A relativistic kinetic energy with a linear-plus-quadratic potential in three dimensions

(a) A particle in three dimensions has H = √(p² + M²) + V with M = 0 and V = r²/4 + r/4 (ħ = c = 1). Enclose its lowest energy E₀ with angular momentum ℓ = 1.
(b) As in (a), with V = r²/2 + r/4.
(c) As in (a), with V = 4r² + r/4.

Bounds are rounded outwards (lower ones down, upper ones up), and Kato's constant is rounded down. Gaps and percentages come from the rounded numbers as printed.

(a) Writing ψ = rYf(r), with Y a spherical harmonic, makes f a radial function in 5 dimensions, on which |p| acts as it does there. As e^(−t|p|) preserves positivity, Barta's |p| ≥ (|p|φ)/φ holds for φ > 0. On the Poisson kernel b(b² + r²)^(−3), and on its integral over b, |p| acts as −∂/∂b.

Kato's inequality has the constant π/2 > 25/16 here, so |p| ≥ (25/16)/r. With U = V + (25/16)/r,
  r(U − 31/16) = r³/4 + r²/4 − 31r/16 + 25/16 = (1/4)r(r − 3/2)² + (r − 5/4)² ≥ 0
so E₀ ≥ 31/16 > 1.937.

φ = (9/4 + r²)^(−2) gives |p| ≥ 6/(9/4 + r²). With U = V + 6/(9/4 + r²),
  (4r² + 9)(U − 113/50) = r⁴ + r³ − 679r²/100 + 9r/4 + 183/50 = (r − 7/5)²(r² + 19r/5 + 183/98) + 111r²/4900 + 107r/3500 ≥ 0
so E₀ ≥ 113/50 = 2.26.

φ = (4 + r²)^(−3) gives |p| ≥ (10 − r²/2)/(4 + r²). With U = V + (10 − r²/2)/(4 + r²),
  (r² + 4)(U − 47/20) = r⁴/4 + r³/4 − 37r²/20 + r + 3/5 = (r − 7/5)²(r²/4 + 19r/20 + 367/1200) + (17/1200)(r − 1/5)² ≥ 0
so E₀ ≥ 47/20 = 2.35.

Upper bound. The state f = e^(−a²r²/2) has ⟨H⟩ = 8a/(3√π) + 5/(8a²) + 2/(3√π·a). That is least near a = 1.03, and a = 1 gives E₀ ≤ 8/(3√π) + 5/8 + 2/(3√π) = 5/8 + 10/(3√π) < 2.506.

So 2.350 ≤ E₀ ≤ 2.506, a gap of 6.2% of the height above M + min V (2.50). Numerically (uncertified) E₀ ≈ 2.4969. On the same scale the lower bounds 1.937, 2.260 and 2.350 miss it by 22%, 9.5% and 5.9%, and the upper by 0.36%.

(b) Kato's inequality has the constant π/2 > 25/16 here, so |p| ≥ (25/16)/r. With U = V + (25/16)/r,
  r(U − 9/4) = r³/2 + r²/4 − 9r/4 + 25/16 = (r − 1)²(r/2 + 1) + (1/4)(r − 3/2)² ≥ 0
so E₀ ≥ 9/4 = 2.25.

φ = (1 + r²)^(−2) gives |p| ≥ 4/(1 + r²). With U = V + 4/(1 + r²),
  (r² + 1)(U − 53/20) = r⁴/2 + r³/4 − 43r²/20 + r/4 + 27/20 = (r − 5/4)²(r²/2 + 3r/2 + 959/1240) + (45/992)(r − 53/30)² ≥ 0
so E₀ ≥ 53/20 = 2.65.

φ = (25/9 + r²)^(−3) gives |p| ≥ (25/3 − 3r²/5)/(25/9 + r²). With U = V + (25/3 − 3r²/5)/(25/9 + r²),
  (9r² + 25)(U − 111/40) = 9r⁴/2 + 9r³/4 − 143r²/8 + 25r/4 + 45/8 = (r − 9/8)²(9r²/2 + 99r/8 + 547/128) + 13r/64 + 1773/8192 ≥ 0
so E₀ ≥ 111/40 = 2.775.

Upper bound. The state f = e^(−a²r²/2) has ⟨H⟩ = 8a/(3√π) + 5/(4a²) + 2/(3√π·a). That is least near a = 1.25, and a = 4/3 gives E₀ ≤ 32/(9√π) + 45/64 + 1/(2√π) < 2.992.

So 2.775 ≤ E₀ ≤ 2.992, a gap of 7.3% of the height above M + min V (2.97). Numerically (uncertified) E₀ ≈ 2.9740. On the same scale the lower bounds 2.250, 2.650 and 2.775 miss it by 24%, 11% and 6.7%, and the upper by 0.61%.

(c) Kato's inequality has the constant π/2 > 25/16 here, so |p| ≥ (25/16)/r. With U = V + (25/16)/r,
  r(U − 25/6) = 4r³ + r²/4 − 25r/6 + 25/16 = (r − 7/12)²(4r + 224/57) + (75/76)(r − 43/90)² ≥ 0
so E₀ ≥ 25/6 > 4.16.

φ = (4/9 + r²)^(−2) gives |p| ≥ (8/3)/(4/9 + r²). With U = V + (8/3)/(4/9 + r²),
  (9r² + 4)(U − 39/8) = 36r⁴ + 9r³/4 − 223r²/8 + r + 9/2 = r(r − 7/12)²(36r + 177/4) + (23/2)(r − 5/8)² + 61r/192 + 1/128 ≥ 0
so E₀ ≥ 39/8 > 4.87.

φ = (16/25 + r²)^(−3) gives |p| ≥ (4 − 5r²/4)/(16/25 + r²). With U = V + (4 − 5r²/4)/(16/25 + r²),
  (25r² + 16)(U − 511/100) = 100r⁴ + 25r³/4 − 95r² + 4r + 456/25 = r(r − 2/3)²(100r + 1675/12) + (140/3)(r − 5/8)² + 8r/27 + 13/1200 ≥ 0
so E₀ ≥ 511/100 = 5.11.

Upper bound. The state f = e^(−a²r²/2) has ⟨H⟩ = 8a/(3√π) + 10/a² + 2/(3√π·a). That is least near a = 2.40, and a = 5/2 gives E₀ ≤ 20/(3√π) + 8/5 + 4/(15√π) = 8/5 + 104/(15√π) < 5.52.

So 5.11 ≤ E₀ ≤ 5.52, a gap of 7.5% of the height above M + min V (5.49). Numerically (uncertified) E₀ ≈ 5.492. On the same scale the lower bounds 4.16, 4.87 and 5.11 miss it by 24%, 11% and 7.0%, and the upper by 0.51%.